²⁰Ne in the d5/2–s1/2–d3/2 shell model with a surface delta force

²⁰Ne is modelled as two protons and two neutrons outside an inert ¹⁶O core, in the finite basis of the orbits 0d5/2, 1s1/2 and 0d3/2 at ε = 0, 0.9 and 5.1 MeV. They interact only through the surface delta force −4πA δ(Ω₁₂), with all radial integrals set to 1 and A = 1 MeV. Bound the ground-state energy E, the lowest of 640 levels.

After allowing for any numerical error, bounds are rounded outwards (lower ones down, upper ones up). Gaps come from the printed numbers, and each set of other percentages is rounded to sum to 100%, counting any unlisted rest.

Diagonal elements of the interaction V, in MeV:
d5/2–d5/2, J = 0…5: −3.00, −1.63, −0.69, −0.91, −0.29, −1.43
d5/2–s1/2, J = 2, 3: −0.80, −2.00 (T = 0) and −1.20, 0 (T = 1)
d5/2–d3/2, J = 1…4: −3.60, −1.43, −0.74, −1.43 (T = 0) and 0, −0.34, 0, −1.14 (T = 1)
s1/2–s1/2, J = 0, 1: −1.00, −1.00
s1/2–d3/2, J = 1, 2: −2.00, −1.20 (T = 0) and 0, −0.80 (T = 1)
d3/2–d3/2, J = 0…3: −2.00, −1.20, −0.40, −1.20
Between J = 0 pairs in d5/2, s1/2, d3/2, V ≈ [−3.00, −1.73, −2.45; −1.73, −1.00, −1.41; −2.45, −1.41, −2.00].

Average over all determinants of protons (d5/2)², neutrons (d5/2)². Pair counts times means of the unrounded V, isospin 0 then 1, are (7/3)·(−1.2857) + (11/3)·(−0.6000) for d5/2–d5/2. With Σε = 0, this centroid gives E ≤ −5.19.

H is the sum over 6 pairs of V + (ε₁ + ε₂)/3, whose lowest eigenvalues, with their (J, T), are at least −5.095 (0, 1), −4.906 (1, 0), −3.051 (3, 0) and −2.594 (2, 1). So E ≥ 6·(−5.095) ≥ −30.57. By Yang's bound one pair state holds at most 4·22/(2·24) = 11/6 pairs, so filling the multiplets gives E ≥ (11/2)·(−5.095) + (1/2)·(−4.906) ≥ −30.48.

Minimizing ⟨H⟩ over two-body density matrices that obey necessary conditions gives a lower bound. Coupled to good angular momentum, the matrix has 63 entries. D, Q and G require ⟨O†O⟩ ≥ 0 for O = aa, a†a† and a†a, and T1 and T2 require ⟨O†O + OO†⟩ ≥ 0 for a†a†a† and a†a†a, in blocks labelled by the rank and isospin of O. Where a row's optimum clearly violates a block not yet imposed, one is named.
conditions | blocks, largest size | E ≥ | gap | violated eigenvalue | time
D | 10, 5 | −30.57 | 84% | G(1, 0): −0.44 | 20 ms
DQ | 20, 5 | −30.57 | 84% | G(1, 0): −0.44 | 40 ms
DG | 22, 8 | −19.96 | 7.2% | T2(1/2, 1/2): −0.038 | 60 ms
DQG | 32, 8 | −19.96 | 7.2% | T2(1/2, 1/2): −0.038 | 70 ms
+T1 | 45, 22 | −19.96 | 7.2% | T2(1/2, 1/2): −0.038 | 0.1 s
+T2 | 60, 66 | −19.26 | 2.1% | – | 0.7 s
From above, Hartree–Fock (80 ms) gives −14.69 and diagonalization (640 states, 20 ms) gives −18.97. So −19.26 ≤ E ≤ −18.97 MeV, with the lower bound from the +T2 row, whose own certificate isn't printed. Gaps to that upper bound are shares of 13.78 MeV, the trial state's gain below the centroid.

In the trial state, the DQG certificate's squares make up its gap of 0.99 MeV (G 79%, D 21%). Of its 12 G blocks, these matter most. Listed, from unrounded values, are the lowest eigenvalue at the DQ optimum, the MeV lost if the block is dropped, its squares' value in the trial state, and the main transitions in its leading square.
block | eigenvalue | loss | value | transitions
(1, 0) | −0.44 | 3.1 | 0.05 | 43% d3/2→d3/2, 33% d5/2→d5/2, 19% d3/2→d5/2
(2, 0) | −0.40 | 0.15 | 0.37 | 34% d5/2→s1/2, 33% s1/2→d5/2, 26% d3/2→s1/2
(0, 1) | 0.16 | 0.073 | <0.001 | 48% d5/2→d5/2, 36% d3/2→d3/2, 16% s1/2→s1/2
(3, 0) | −0.44 | 0.070 | 0.34 | 43% d3/2→d5/2, 19% d5/2→d5/2, 16% d3/2→d3/2
(1, 1) | 0.00 | 0.0098 | 0.01 | 51% d3/2→d5/2, 20% d5/2→d5/2, 13% s1/2→s1/2

The orbits' occupations (uncertified), and the number of pairs in the fullest J = 0 isotriplet, with I the total spin:
optimum | d5/2 | s1/2 | d3/2 | pairs | ⟨I²⟩
DQ | 2.66 | 0.71 | 0.64 | 6.00 | −52.3
DQG | 2.59 | 0.96 | 0.45 | 2.12 | 0.1
+T1 | 2.59 | 0.96 | 0.45 | 2.12 | 0.1
+T2 | 2.51 | 1.01 | 0.47 | 1.32 | 0.01
Hartree–Fock | 2.51 | 1.10 | 0.39 | 0.64 | 15.5
diagonalization | 2.48 | 1.06 | 0.46 | 1.25 | 0

The lowest level of each of these spins, with the same H, has these two lower bounds and upper bound:
I | DQG | +T2 | E ≤
0 | −19.94 | −19.25 | −18.97
2 | −19.14 | −18.39 | −17.23
4 | −16.78 | −15.96 | −14.03
6 | −12.78 | −11.67 | −9.14
8 | −6.85 | −5.20 | −5.18
Above the I = 0 level, I = 2 lies at 0.58 to 2.02, I = 4 lies at 3.01 to 5.22 and I = 6 lies at 7.30 to 10.11 MeV, and I = 8 lies above it too.